The second G° level of four bosons on a centre of charge 6, by projecting the repulsion

Four identical spinless bosons of unit mass and charge −1 move around a fixed charge Z = 6. In the continuum and in atomic units, H = Σᵢ(pᵢ²/2 − 6/rᵢ) + Σᵢ<ⱼ 1/rᵢⱼ. The sector G° has L = 4 and odd parity, with multiplets at E₁ ≤ E₂ ≤ …. Enclose E₂.

Bounds and ranges are rounded outwards (lower ends down, upper ends up), with levels without repulsion and the blocks' levels rounded down. The shares kept and each step's gap come from the printed numbers.

Without repulsion the orbitals lie at −18/n², and G° begins with 1s²2p5g at −41.22; 1s²2p6g at −41; 1s²2p7g at −40.868. So E₂ ≥ −41. As Z → ∞ the second level becomes 1s²2p6g. The hydrogenic Slater integrals of 1s²2p6g, in units of Z, are F⁰ = 5/8 for 1s²; F⁰ = 59/243, G¹ = 112/2187 for 1s2p; F⁰ = 0.02778, G⁴ = 1.071×10⁻⁷ for 1s6g; F⁰ = 0.02777, F² = 0.001510, G³ = 1.174×10⁻⁴, G⁵ = 8.265×10⁻⁵ for 2p6g.

For a projector P on pair functions, Cauchy–Schwarz gives 1/r₁₂ ≥ P(P r₁₂ P)⁻¹P (Bazley). With a single function this replaces ⟨1/r₁₂⟩ by 1/⟨r₁₂⟩. At Z = 6 the six pairs of 1s²2p6g G° are:
pair | number | ⟨1/r₁₂⟩ | ⟨r₁₂⟩ | share kept
1s² S | 1 | F⁰ = 3.750 | 0.3646 | 73%
1s2p P° | 2 | F⁰ + G¹/3 = 1.559 | 0.8514 | 75%
1s6g G | 2 | F⁰ + G⁴/9 = 0.1667 | 7.338 | 82%
2p6g G° | 1 | F⁰ − F²/5 − G³/21 + G⁵/33 = 0.1648 | 7.388 | 82%
Summed over pairs, that keeps 5.50 of a repulsion of 7.37.

Let P cover all pairs from 1s, 2p, 5g–6g, so that a boson outside this set feels no repulsion. Lower all omitted orbitals of each l to the first of them, written for instance ≥3d (Fox). This comparison Hamiltonian splits into blocks. The inner block, with all four in the set, has 43 states, starting at −35.571 and −35.338. The others have infinitely degenerate levels. Here are the lowest few, one for each symmetry of the core, which is named by its largest component:
1s² S + ≥3d, ≥4f: −33.248 − 18/9 − 18/16 ≥ −36.373
1s²2p P° + ≥7g: −35.399 − 18/49 ≥ −35.767
1s²5g G + ≥3p: −33.568 − 18/9 ≥ −35.568
The first undercuts −35.338, so E₂ ≥ −36.373.

Next we add hydrogenic shells or compact orbitals r^(l+j) exp(−12r), j = 0, 1, …, whose one-boson levels are also replaced by lower bounds. Compact (1,1) means one s and one p in all. At each step E₂ lies above the lesser of the two block columns, and below full CI in the same orbitals, all verified in interval arithmetic. Gaps are relative to 6.527, the best CI energy's rise above −41, and times leave out the integrals and the other moves.
step | added | states | inner block's second level | lowest other block | CI | gap | seconds | other moves tried, and their gaps
1 | 1s, 2p, 5g–6g | 43 | −35.338 | S + ≥3d, ≥4f at −36.373 | −33.472 | 44% | 0.1 | –
2 | 3d, 7g–8g | 452 | −35.517 | P° + ≥9g at −35.616 | −33.757 | 28% | 0.2 | compact (1,1): 34%
3 | compact (1,1) | 1026 | −34.964 | P° + ≥9g at −35.063 | −33.866 | 18% | 0.2 | 3p, 9g–10g: 19%
4 | 3p, 9g–10g | 4239 | −34.938 | P° + ≥11g at −34.961 | −34.338 | 9.5% | 0.6 | compact (2,2,1): 13%
5 | compact (2,2,1) | 8116 | −34.725 | S + ≥4d, ≥4f at −34.782 | −34.419 | 5.6% | 1.2 | 4d, 11g: 9.1%
6 | compact (3,3,2,1) | 20854 | −34.636 | S + ≥4d, ≥4f at −34.734 | −34.455 | 4.3% | 3.9 | 4d, 11g: 4.6%
7 | 4d, 11g | 34224 | −34.634 | P° + ≥12g at −34.633 | −34.455 | 2.7% | 5.8 | compact (5,4,3,2): 3.7%
8 | compact (5,4,3,2) | 68668 | −34.591 | P° + ≥12g at −34.590 | −34.473 | 1.8% | 12 | –
Step 2 moves the limiting block's ≥3d to ≥4d, worth 18(1/9 − 1/16) = 0.875, and the bound, now set by P° + ≥9g, gains 0.757. Step 4 moves the limiting block's ≥9g to ≥11g, worth 18(1/81 − 1/121) = 0.0735, and the bound, now set by P° + ≥11g, gains 0.102. Thus −34.591 ≤ E₂ ≤ −34.473, from step 8.

These diagnostics are uncertified, and use unrounded values. The last CI state's repulsion of 5.65 comes mainly from the pair symmetries below. The fourth column is the share that the projection misses in each step's own CI state. The last is how far the second inner level, whichever state that then is, falls if this symmetry's repulsion is dropped.
symmetry | pairs | repulsion | missed at steps 1–8 | fall
S | 1.00 | 3.44 | 27%, 27%, 6.4%, 6.4%, 3.0%, 2.1%, 2.1%, 1.7% | 3.54
P° | 2.00 | 1.95 | 25%, 24%, 15%, 5.2%, 2.7%, 1.4%, 1.3%, 0.85% | 2.50
G | 2.00 | 0.168 | 13%, 0.28%, 0.28%, 0.051%, 0.053%, 0.055%, 0.055%, 0.056% | 0.226
G° | 1.00 | 0.0833 | 13%, 0.51%, 0.52%, 0.75%, 0.72%, 0.69%, 0.69%, 0.66% | 0.0964
In all 0.075 is missed, 77% of it in S pairs, against a last gap of 0.118. Traces aside, the CI state (in brackets, the inner block's) has 1.999 (1.999) s, 1.001 (1.001) p and 1.000 (1.000) g bosons, and in unscreened orbitals it includes 32% (34%) 1s²2p7g, 31% (32%) 1s²2p8g, 11% (11%) 1s²2p5g and 9.0% (6.5%) 1s²3p7g.

A core with L = 0 and even parity can't couple with a free boson to G°. The G° continuum starts at the lowest P° level of three bosons, which a separate calculation puts in [−34.37, −34.36]. So E₂ is bound by 0.10 to 0.24. Step 8's other eigenvalues put E₁ in [−34.647, −34.528]. With the inner block's next level in place of its second, the best step gives only E₃ ≥ −34.590, which proves no gap above E₂.

Beyond first order, Δ = E₂ + (41/36)Z² − 1.22776Z lies in [−0.958, −0.839]. Projection and CI at other charges give:
Z = 4 (1s, 2p–4p, 3d–5d, 4f, 5g–9g + 14 compact): E₂ in [−14.268, −14.149], Δ in [−0.957, −0.837]
Z = 10 (1s, 2p–3p, 3d, 5g–9g + 14 compact): E₂ in [−102.687, −102.432], Δ in [−1.076, −0.820]